Weighted clusters for the spin-1 bilinear-biquadratic model on the ruby lattice with the short diagonals of its hexagons, J = (1, 1, 1), b = −1

Spins 1 sit on the infinite ruby lattice with the short diagonals of its hexagons. Its 2D cell has six sites (A1 to A6), and A2(1,0) is A2 shifted by (1,0) cells. Each cell's 18 bonds form three symmetry classes:
class 1, J₁ = 1: A1–A2(1,0), A1–A4(1,−1), A2–A4(0,−1), A3–A5(0,−1), A3–A6(1,−1), A5–A6(1,0) (making triangles)
class 2, J₂ = 1: A1–A3, A1–A5, A2–A3, A2–A6, A4–A5, A4–A6 (making hexagons)
class 3, J₃ = 1: A1–A2, A1–A4, A2–A4, A3–A5, A3–A6, A5–A6 (short diagonals, making triangles)
H = Σ J [Sᵢ·Sⱼ + b (Sᵢ·Sⱼ)²] counts each bond once, with b = −1 and ħ = 1. Bound the ground-state energy per site, e.

Bounds are rounded outwards (lower ones down, upper ones up). Gaps and percentages come from the printed numbers.

Let c₁, c₂, c₃ be the means of ⟨S·S⟩ over each class and q₁, q₂, q₃ those of ⟨(S·S)²⟩ over each class. Then e = c₁ + c₂ + c₃ − q₁ − q₂ − q₃. One bond has S·S = −2, −1, 1 at total spin 0, 1, 2, with levels −6, −2, 0. Term by term, e ≥ −3 × 6 = −18.0000.

Any state bounds e from above. These repeat a unit along the given cell vectors, perhaps with commuting or disjoint gates on top, so that interval arithmetic can evaluate them on the infinite lattice.
optimized unit | repeated by | e ≤
six unentangled spins | (1,0) (0,1) | −6.4285
one 6-site cluster | (1,0) (0,1) | −7.3320
one 6-site cluster joined by two 3-site gates | (1,0) (0,1) | −7.7106

For Anderson's cluster bound, spread one cell's total couplings, 6 for c₁, 6 for c₂, 6 for c₃, −6 for q₁, −6 for q₂ and −6 for q₃, over the matching terms in a cluster, to make an operator W. Averaged over its symmetry copies, ⟨W⟩ = 6e in the ground state, so e ≥ λ/6 for its lowest eigenvalue λ. The weights can be tuned, and other terms added with weights that cancel over equivalent places, since neither changes that average. These are five of 38 clusters tried with tuned weights, each the best trade-off of bound and simplicity in its size range, except IV, picked as a weaker contrast:
I, A1 with four of its six neighbours and one further site: A1, A3, A5, A6, A2(1,0), A4(1,−1)
II, A1 with its six neighbours: A1, A2(1,0), A4(1,−1), A3, A5, A2, A4
III, A1 with its six neighbours and one further site: A1, A3, A5, A6, A2, A4, A2(1,0), A4(1,−1)
IV, a square with four of its ten neighbours: A1, A2, A6, A5, A1(−1,0), A2(1,0), A5(−1,0), A6(1,0)
V, a square with two of its ten neighbours and four further sites: A1, A2, A6, A5, A3, A4, A2(0,1), A5(0,−1), A1(−1,1), A6(1,−1)

The table has certified lower bounds on e, with the number of free weights in brackets. The gap is from a row's best bound to the best trial state's energy, relative to 3.7106, that state's depth below the infinite-temperature energy −4.
cluster | sites | bonds by class | equal weights | tuned weights | added pair terms | added four-site terms | gap | seconds
I | 6 | 3+2+3 | −10.3816 | −9.1896 (4) | none free | none free | 40% | 0.2
II | 7 | 3+4+4 | −9.2937 | −8.2236 (8) | none free | −8.2236 (9) | 14% | 0.4
III | 8 | 3+6+6 | −9.0559 | −8.2231 (12) | −8.2201 (14) | −8.2168 (31) | 14% | 5
IV | 8 | 4+4+2 | −11.8717 | −11.2533 (2) | none free | none free | 95% | 0.6
V | 10 | 6+6+6 | −8.9871 | −8.1612 (6) | −8.1080 (8) | not run | 11% | 12
On V, tuned weights close 65% of the gap from −8.9871 and added pair terms 4.2%. The 7 sites of II beat the 8 of IV by 3.0297.

Number the sites of II from 1 to 7. Each row's terms share its weight evenly.
for | terms | equal weight | mean in a ground state of that W | tuned weight
c₁ | 1–2, 1–3 | 4 | −0.363 | 3.2
c₁ | 2–3 | 2 | −1.246 | 2.8
c₂ | 1–4, 1–5 | 3 | −0.184 | 3.34
c₂ | 4–6, 5–7 | 3 | −1.143 | 2.66
c₃ | 1–6, 1–7 | 3 | −0.184 | 3.34
c₃ | 4–5 | 1.5 | −1.143 | 1.33
c₃ | 6–7 | 1.5 | −1.143 | 1.33
q₁ | 1–2, 1–3 | −4 | 2.244 | −7.57
q₁ | 2–3 | −2 | 3.246 | 1.57
q₂ | 1–4, 1–5 | −3 | 1.959 | −7.11
q₂ | 4–6, 5–7 | −3 | 2.773 | 1.11
q₃ | 1–6, 1–7 | −3 | 1.959 | −7.11
q₃ | 4–5 | −1.5 | 2.773 | 0.56
q₃ | 6–7 | −1.5 | 2.773 | 0.55
Equal weights let q₁ be 2.244 on 1–2 but 3.246 on the equivalent 2–3. Tuning gives these two terms the weights −3.8 and 1.6, and both means become 2.284 in a mixture of the tuned W's lowest states. For total Sᶻ = 0, 1, 2, 3, 4, W's lowest levels are −49.3464, −49.3464, −49.3249, −49.3249, −49.3249, and no other sector goes below the least of them. With these rounded weights, interval Cholesky factorization proves W ≥ −49.3465, so e ≥ −8.2245. The table's −8.2236 comes from a separate certificate, with the weights tuned to seven decimals.

The best lower bound is the table's entry for V with added pair terms, whose certificate isn't printed. So −8.1080 ≤ e ≤ −7.7106, which is 1.2821 to 1.6795 below the unentangled state's −6.4285.
uncertified mean | optimum of cluster V | best trial state | difference × coefficient in e
c₁ | −0.5196 | −0.3986 | 0.1210
c₂ | −0.4744 | −0.4147 | 0.0597
c₃ | −0.4744 | −0.3937 | 0.0807
q₁ | 2.2287 | 2.1203 | 0.1084
q₂ | 2.2055 | 2.2070 | −0.0015
q₃ | 2.2055 | 2.1764 | 0.0291
The last column adds up to 0.3974, which is cluster V's gap.

Retuning cluster III, without added terms, at other values of b gives these bounds, beside some of its uncertified means:
b | e ≥ | q₁ | q₂ | q₃
−1.75 | −13.3220 | 2.30 | 2.28 | 2.28
−1.5 | −11.6103 | 2.30 | 2.26 | 2.26
−1.25 | −9.9097 | 2.29 | 2.24 | 2.24
−0.75 | −6.5549 | 2.27 | 2.18 | 2.18
−0.5 | −4.9183 | 2.15 | 2.14 | 2.14
0 | −2.0643 | 1.60 | 1.61 | 1.61
Used as a trial state at another b, the original ground state has energy e + (q₁ + q₂ + q₃)(b + 1), which can't be below that row's bound. Since e ≤ −7.7106, b = 0 gives q₁ + q₂ + q₃ ≥ (−2.0643 + 7.7106)/1 ≥ 5.646 and b = −1.75 gives q₁ + q₂ + q₃ ≤ (−13.3220 + 7.7106)/(−0.75) ≤ 7.482.